How low can the lattice energy of rigid-ion MgBeO₂ be, over all crystal structures?

Ions are modelled as classical hard spheres with central point charges: Mg²⁺ of radius 0.7 Å, Be²⁺ of radius 0.35 Å and O²⁻ of radius 1.4 Å. Two ions that don't overlap have the energy Z_i Z_j/r, with r in Å, so the unit is e²/(4πε₀ Å), about 14.4 eV. The radii only define a model, which needn't reproduce a real compound. Bound E₀, the infimum of the Ewald energy per formula unit over all periodic arrangements with the composition MgBeO₂, at any density and with any cell.

Bounds are rounded outwards (lower ones down, upper ones up), and the separate crystals' energies up. Gaps come from the printed bounds, as does the final percentage saved, which is rounded up.

Onsager spreads each charge over its ion's surface. By Newton's theorem no pair energy changes, and the total with the self-energies Z²/(2R) is a nonnegative field energy. So E₀ ≥ −(4/0.7 + 4/0.35 + 8/1.4)/2 ≈ −(5.7143 + 11.4286 + 5.7143)/2 ≥ −11.43. Shells of like sign may overlap, since that only lowers their repulsion. So the cations' shells can grow by δ if the anions' shrink by δ. The best δ solves 4/(0.7 + δ)² + 4/(0.35 + δ)² = 8/(1.4 − δ)², and δ = 0.46 gives E₀ ≥ −(4/1.16 + 4/0.81 + 8/0.94)/2 ≈ −(3.4483 + 4.9383 + 8.5106)/2 ≥ −8.45.

The contact distances are Mg–Mg 1.4, Mg–Be 1.05, Mg–O 2.1, Be–Be 0.7, Be–O 1.75, O–O 2.8, and the radius ratios are 0.50 and 0.25. Each structure type (or its antitype) below has its free parameters tuned within a range and is shrunk until ions touch. Only the nearest shells are listed.
type | O around Mg | O around Be | touching, to 0.5% | volume (Å³) | E, at most
chalcopyrite (c/a = 1.57) | 4 at 2.10, 4 at 3.15 | 4 at 1.75, 4 at 3.36 | Mg–O, Be–O, O–O | 41.5 | −6.864
α-NaFeO₂ (c/a = 5.32) | 6 at 2.10, 6 at 3.51 | 6 at 1.99, 6 at 3.44 | Mg–O, O–O | 34.0 | −6.812
γ-LiFeO₂ (c/a = 1.92) | 6 at 2.10, 8 at 3.55 | 2 at 1.94, 4 at 2.10 | Mg–O, O–O | 35.6 | −6.755
The first is I-42d with a = 4.733 and c/a = 1.565, Mg at (0, 0, 0), Be at (0, 0, 1/2), O at (0.31, 1/4, 1/8). Separate crystals, MgO (rock salt type, −3.3286) + BeO (wurtzite type, −3.7539), give −7.082, which is lower.
The chalcopyrite type lies 1.586 above the better smearing bound. No shells overlap in it, so all of that is field energy.

More generally, replace each pair energy by a smooth h_ij(r) that is no larger beyond contact. If the matrix of Fourier transforms ĥ_ij(k) is positive semidefinite, the sum of h over all pairs and self-pairs is a sum of squares over k, so E₀ ≥ −[h_MgMg(0) + h_BeBe(0) + 2h_OO(0)]/2. A semidefinite program takes h_ij as a Gaussian-smoothed pair energy plus a polynomial in r² times a Gaussian, and interval arithmetic verifies it. Its dual is the relaxed optimum, a set of neighbour shells (uncertified, and counted only above 0.02 neighbours) that no crystal need have. Gaps are relative to the best lattice energy found.
method | O touching Mg | O touching Be | h_MgMg(0), h_BeBe(0), h_OO(0) | lower bound | gap | seconds (per Gaussian width)
ionic radii | – | – | 5.714, 11.429, 2.857 | −11.43 | 61% | –
shifted radii | – | – | 3.448, 4.938, 4.255 | −8.45 | 19% | –
degree 3 | 5.32 | 6.61 | 2.784, 3.727, 4.237 | −7.493 | 5.8% | 1.6
degree 7 | 5.25 | 5.55 | 2.720, 3.569, 4.134 | −7.279 | 2.8% | 2.3
degree 15 | 4.98 | 5.62 | 2.7091, 3.5631, 4.1214 | −7.258 | 2.5% | 5.8
degree 23 | 4.98 | 5.61 | 2.709, 3.563, 4.121 | −7.257 | 2.5% | 9.1
So −7.257 ≤ E₀ ≤ −7.082.

nearest shells | relaxed optimum | chalcopyrite type
Mg around Mg | 11.1 at 3.19, 1.43 at 4.03 | 4 at 3.00, 4 at 4.73
Be around Mg | 1.21 at 2.84, 6.97 at 4.83 | 4 at 3.00, 4 at 3.35
O around Mg | 4.98 at 2.10, 6.8 at 3.59 | 4 at 2.10, 4 at 3.15
Be around Be | 9.85 at 2.51, 5.08 at 3.18 | 4 at 3.00, 4 at 4.73
O around Be | 5.61 at 1.75, 13.1 at 3.22 | 4 at 1.75, 4 at 3.36
O around O | 12.7 at 2.80, 11.1 at 4.31 | 4 at 2.80, 2 at 2.97
Without the hard cores between like charges, the bound falls to −7.548, and the optimum has O–O pairs at 2.43.

So forming MgBeO₂ from the separate crystals above can save at most 2.5% of their lattice energy.